Local energies of the spin-(½, 3/2) Heisenberg chain with rhombic anisotropy and a field along z

Each cell n ∈ ℤ has spins aₙ and bₙ of lengths ½ and 3/2 (ħ = 1), and

H = Σₙ [−aₙ·bₙ − bₙ·aₙ₊₁ − 0.25 [(bˣₙ)² − (bʸₙ)²] − aᶻₙ − bᶻₙ].

Bound the ground-state energy per cell, e, by Barta's inequality with Jastrow functions.

Bounds are rounded outwards (lower ones down, upper ones and ⟨H⟩ up), but a fraction's decimal after ≈ is rounded to the nearest. Gaps come from the printed bounds.

No off-diagonal element in the z basis is positive. The ground state is then nonnegative, so for any ψ > 0, e is an average of the local energy Hψ/ψ per cell over configurations, and at least its minimum. For spins of length s and z component m, put ψ = φ Π √binomial(2s, s + m). A step from m to m ± 1 then contributes s ∓ m in place of a square root. A pattern lists the sites in the order a₁, b₁, a₂, … and repeats. Single and double arrows are m = ±½ and ±3/2.

For φ = 1 the local energy is −4.25 on ↑⇑, −2.75 on ↑↑, −1.75 on ↑↓, −1.25 on ↑⇓, −3.5 on ↑⇑↑↑ and −3.75 on ↑⇑↓⇑, and a search of all patterns finds nothing lower than −4.25.

For φ = Πₙ u^(aᶻₙ) v^(bᶻₙ) w^((bᶻₙ)²), lowering aᶻₙ and raising bᶻₙ multiplies φ by u⁻¹ v w^(2bᶻₙ + 1); lowering bᶻₙ and raising aᶻₙ₊₁, by u v⁻¹ w^(−2bᶻₙ + 1); lowering bᶻₙ twice, by v⁻² w^(−4bᶻₙ + 4) (with the values before the move).

pattern | local energy | at u = 3, v = 5/2, w = 6/5
↑⇑ | −3.5 − 0.75v⁻²w⁻² | −3.5833
↑↑ | −1.5 − u⁻¹vw² − 0.25v⁻²w² | −2.7576
↑↓ | 0.5 − 2u⁻¹v − 0.25v²w² | −3.4167
↑⇓ | 2.5 − 3u⁻¹vw⁻² − 0.75v²w⁻² | −2.4913
↓↓ | 0.5 − 0.25v²w² − uv⁻¹w² | −3.4780
↓⇓ | 0.5 − 0.75v²w⁻² | −2.7552
↑⇑↑↓ | −1.5 − u⁻¹v − 0.375v⁻²w⁻² − 0.125v²w² | −3.5000

Each piece of the local energy depends on at most two consecutive spins, so a configuration is a path through overlapping words, and the lowest is a cycle. The table shows a few, including the lowest from a search of them all, the pattern ↑⇑, so e ≥ −43/12 ≈ −3.5833.

A matrix-product state of bond dimension 16 gives e ≤ −3.55217. Each row below optimizes one factor for every product of z components of its type. Distances count places in the order above. The factors printed above were simplified, so a row of the same type can do better. A gap is the distance to −3.55217 as a fraction of |e| ≈ 3.55217.

products | factors | e ≥ | gap | some lowest patterns | ⟨H⟩ in ψ | time
one site, degree ≤ 2 | 3 | −3.577 | 0.70% | ↑⇑, ↑↓, ↓↓ | −3.312 | 0.02 s
pairs, distance ≤ 1 | 5 | −3.571 | 0.53% | ↑⇑, ↑↓, ↓⇑ | −3.360 | 0.01 s
pairs, distance ≤ 2 | 7 | −3.55901 | 0.19% | ↑⇑, ↑⇑↑↓, ↑⇑↓⇑↑↓ | −3.421 | 0.07 s
pairs, distance ≤ 3 | 9 | −3.5582 | 0.17% | ↑⇑, ↑↓, ↑⇑↑↓ | −3.425 | 0.2 s
pairs, distance ≤ 4 | 11 | −3.5572 | 0.14% | ↑⇑, ↑↓, ↑⇑↑↓ | not computed | 1 s
degree ≤ 4, distance ≤ 1 | 10 | −3.5570 | 0.14% | ↑⇑, ↑↑, ↑↓ | −3.498 | 0.1 s
degree ≤ 4, distance ≤ 2 | 22 | −3.5534 | 0.035% | ↑⇑, ↑↑, ↑↓ | −3.517 | 0.7 s

So local energies and that state give −3.5534 ≤ e ≤ −3.55217. The lower bound comes from the optimized factors of the row “degree ≤ 4, distance ≤ 2”, by a separate certificate that is not printed. For comparison, locally translation-invariant density matrices on five spins give e ≥ −3.55242 (0.5 s), a gap of 0.00025, which is 4.9 times narrower than the 0.00123 of local energies. Altogether, with those density matrices, −3.55242 ≤ e ≤ −3.55217.